A Delsarte–Yudin test of the axes through the tensor product of simplices with 5 and 7 vertices as a ground state of exp(−2r²) on ℝP²³

N = 35 undirected axes in ℝ²⁴ act as classical particles. Two at an angle θ have the distance r = sin θ. The energy E sums exp(−2r²) over all 595 pairs, and E₀ is its minimum. The candidate is the axes through the tensor products of unit vectors to the vertices of regular simplices of 5 and 7 points.

Bounds are rounded outwards (lower ones down, upper ones up). Unlike other decimals, differences from a bound (also as percentages) use its printed value, and shares of the slack are rounded so that they add up.

Inner products multiply. Changing a factor contributes −1/4 and −1/6 respectively, in 4 and 6 ways. For axes these inner products are squared.

With t = cos²θ, a pair has f(t) = exp(2t − 2). The zonal polynomials of ℝP²³ are P₁ = (24t − 1)/23, P₂ = (728t² − 156t + 3)/575, P₃ = (1792t³ − 840t² + 84t − 1)/1035, P₄ = (78336t⁴ − 60928t³ + 13440t² − 840t + 7)/30015, P₅ = (1323008t⁵ − 1488384t⁴ + 548352t³ − 76160t² + 3360t − 21)/310155, … Decimals are calculated from unrounded values, and then rounded.
t | partners n | f | P₁ | P₂ | P₃ | P₄ | P₅
1/576 | 24 | 0.135806 | −1/24 | 197/41472 | −5561/6718464 | 0.00018597 | −4.9631×10⁻⁵
1/36 | 6 | 0.1430667 | −1/69 | −5/3726 | 211/301806 | −13/54027 | 7.8853×10⁻⁵
1/16 | 4 | 0.153355 | 1/46 | −5/736 | 1/736 | −19/85376 | 67/5293312
So E/N = ½ Σ n f = 2.365582. The candidate's structure factors S_k = 1 + Σ n P_k are S₁ = 0, S₂ = 42875/39744, S₃ = 0.98976, S₄ = 1.0021, S₅ = 0.99933, so it's a 1-design. Any configuration's S_k are sums of squares, and for h = Σ c_k P_k,
2E/N = 35c₀ − h(1) + Σ n (f − h) + Σ_(k≥1) c_k S_k.
A bound needs h ≤ f and c₁, c₂, … ≥ 0.

Interpolating f at its own 1/576, 1/576, 1/36, 1/36, 1/16, 1/16 gives Newton coefficients 0.135806, 0.271612, 0.2763896, 0.1858647, 0.09473357, 0.03837934, and h = 0.1480896 + 0.3257799 P₁ + 0.2967636 P₂ + 0.154892 P₃ + 0.05105423 P₄ + 0.008997332 P₅. It proves E₀/N ≥ 2.0987, and misses the candidate by (c₂S₂ + c₃S₃ + c₄S₄ + c₅S₅)/2 ≈ 0.267.

With S₁ = 0 the 34 partners have the mean t = 11/816, so Jensen's inequality suggests a tangent nearby. At t = 1/74, f = 0.1390429 and f′ = 0.2780857, so the tangent is h = 0.1468719 + 0.2664988 P₁. The slack f − h = (t − 1/74)² f⁽²⁾(ξ)/2 is nonnegative, like every derivative of f. Hence E₀/N ≥ (35c₀ − h(1))/2 ≈ (35 × 0.1468719 − 0.4133707)/2, and
2.36357 ≤ E₀/N ≤ 2.36559.

These bounds differ by 0.00202, which is 1.3% of the 0.152 saved over random positions. Of the slack, 22.9% comes from t = 1/576, 8.5% from t = 1/36 and 68.6% from t = 1/16. The candidate is not a ground state: numerical descent reaches a verified E/N ≤ 2.36371, which is below the candidate's E/N by 0.00187, or 93% of the gap. So 2.36357 ≤ E₀/N ≤ 2.36371.